Replacing the long-range repulsion in a C₁₂H₁₂ non-Kekulé diradical with one square by a short-range lower bound

The molecule is C₁₂H₁₂, with the SMILES [CH2]C([CH2])=C(C=C)C=CC1=CC=C1. Its 12 carbons, numbered in that order, have one π orbital each, and the 12 bonds are 1–2–3, 4–5–6, 7–8–9–10–11–12, 2–4, 4–7 and 9–12. The Hamiltonian is H = −t Σ hᵢⱼ + U Σ nᵢ↑nᵢ↓ + Σ Vᵢⱼ(nᵢ − 1)(nⱼ − 1), where hᵢⱼ = Σσ (c†ᵢσ cⱼσ + h.c.) hops along a bond. Here t = 2.4 eV and U = 11.26 eV. The geometry is idealized as flat, with bonds of 1.4 Å, regular rings, radial bonds from the rings and 120° angles in the chains; 1–2–4–5, 7–4–5–6, 2–4–7–8, 4–7–8–9 and 7–8–9–12 are trans. The last sum has each pair of atoms once. At r Å apart, Vᵢⱼ is Ohno's form U/√(1 + (Ur/14.4)²) rounded to 0.01 eV, which at the shortest distances gives 7.59 eV at 1.40 Å, 6.11 eV at 1.98 Å and 5.25 eV at 2.425 Å.

E₀ is the lowest energy of this finite Pariser–Parr–Pople model with 12 π electrons. How much of the repulsion can a short-range model keep, while staying below it as an operator?

Bounds are rounded outwards (lower ones down, upper ones up), and the uniform repulsion W is rounded down. Errors come from the printed numbers.

Up to one-body terms the repulsion is ½Σᵢⱼ Vᵢⱼnᵢnⱼ, with Vᵢᵢ = U. Some of its rows are:
atom 1: 11.26, 7.59, 5.25, 5.25, 3.67, 3.28, 4.68, 3.28, 2.77, 2.68, 2.15, 2.19
atom 2: 7.59, 11.26, 7.59, 7.59, 5.25, 4.68, 5.25, 3.67, 2.87, 2.60, 2.13, 2.27
atom 3: 5.25, 7.59, 11.26, 5.25, 4.68, 5.25, 3.67, 2.87, 2.31, 2.10, 1.79, 1.91
atom 4: 5.25, 7.59, 5.25, 11.26, 7.59, 5.25, 7.59, 5.25, 3.67, 3.08, 2.50, 2.79
atom 5: 3.67, 5.25, 4.68, 7.59, 11.26, 7.59, 5.25, 4.68, 3.28, 2.65, 2.28, 2.65
atom 6: 3.28, 4.68, 5.25, 5.25, 7.59, 11.26, 3.67, 3.28, 2.51, 2.12, 1.87, 2.12

Put xᵢ = nᵢ − 1, so that Σxᵢ = 0; all eigenvalues below are on such neutral vectors. If V − W is positive semidefinite on them, dropping ½x·(V − W)x can only lower the energy. This is Onsager's argument, and it leaves the repulsion W and a one-body potential. The simpler model's ground state, tried in the full H, also gives an upper bound. A uniform on-site W can be as large as V's least eigenvalue, 1.779 eV, whose charge pattern is (0.15, −0.41, 0.11, 0.55, −0.31, 0.09, −0.37, 0.30, −0.30, 0.19, −0.13, 0.14). With W = 1.77 eV, the dropped term's mean in H's numerical ground state is spread over V's eigenvectors as follows.

eigenvalue v | ⟨x²⟩ along it | ½(v − 1.77)⟨x²⟩
1.779 | 0.6633 | 0.003
1.961 | 0.5380 | 0.051
2.702 | 0.5434 | 0.253
3.092 | 0.5243 | 0.347
3.981 | 0.4510 | 0.499
5.145 | 0.3163 | 0.534
5.251 | 0.2600 | 0.453
6.163 | 0.2616 | 0.575
10.464 | 0.1307 | 0.568
11.395 | 0.0934 | 0.449
24.210 | 0.0416 | 0.467

A small semidefinite program then chooses, for each of three ranges, a W that is positive semidefinite on neutral vectors and makes that mean nearly least, and V − W ⪰ 0 is checked exactly after rounding. The longest-ranged W is not shown. The table has each entry where some W isn't 0.

atom or pair | V | W on-site | W up to one bond
1 | 11.26 | 5.09 | 5.50
2 | 11.26 | 0.91 | 4.69
3 | 11.26 | 4.19 | 4.06
4 | 11.26 | 1.77 | 4.09
5 | 11.26 | 1.32 | 4.34
6 | 11.26 | 4.10 | 5.73
7 | 11.26 | 1.30 | 4.39
8 | 11.26 | 3.04 | 4.60
9 | 11.26 | 0.21 | 2.52
10 | 11.26 | 2.61 | 4.98
11 | 11.26 | 2.02 | 6.46
12 | 11.26 | 3.08 | 4.61
1–2 | 7.59 | 0 | 1.89
2–3 | 7.59 | 0 | 1.66
2–4 | 7.59 | 0 | 1.35
4–5 | 7.59 | 0 | 1.06
4–7 | 7.59 | 0 | 1.27
5–6 | 7.59 | 0 | 1.85
7–8 | 7.59 | 0 | 1.67
8–9 | 7.59 | 0 | 1.08
9–10 | 7.59 | 0 | 0.40
9–12 | 7.59 | 0 | 0.35
10–11 | 7.59 | 0 | 2.19
11–12 | 7.59 | 0 | 2.11

Each interacting model's energy is certified by Barta's inequality in Lieb's cone of spin-reflection-positive states, in about 19 s. The best determinant found, with Sᶻ = 1, gives −22.342 eV, which is 1.296 eV above the last row's upper bound. Errors are measured from that bound, as shares of this correlation energy.

W | largest eigenvalue of V − W | dropped term's mean in H's state | Σ⟨nᵢ↑nᵢ↓⟩ in the simpler model | E₀ ≥ | E₀ ≤ | lower bound's error
none (Hartree) | 24.21 | 7.582 | degenerate | −33.285 | – | 744%
uniform on-site | 22.44 | 4.199 | 2.41 | −28.720 | −22.460 | 392%
on-site | 21.94 | 3.290 | 2.27 | −27.577 | −22.754 | 304%
up to one bond | 17.00 | 1.391 | 2.09 | −25.216 | −23.391 | 122%
up to two bonds | 9.26 | 0.833 | 2.01 | −24.538 | −23.560 | 69%
all of V | 0.00 | 0.000 | 1.91 | −23.639 | −23.638 | –

Cutting V off in the fluctuations x, while keeping the one-body potential, isn't safe. Taking U alone or U and the bonds' Vᵢⱼ as W leaves least eigenvalues of −9.48 and −10.48 eV in V − W, and gives energies of about −13.921 and −30.968 eV, the first of which is above E₀.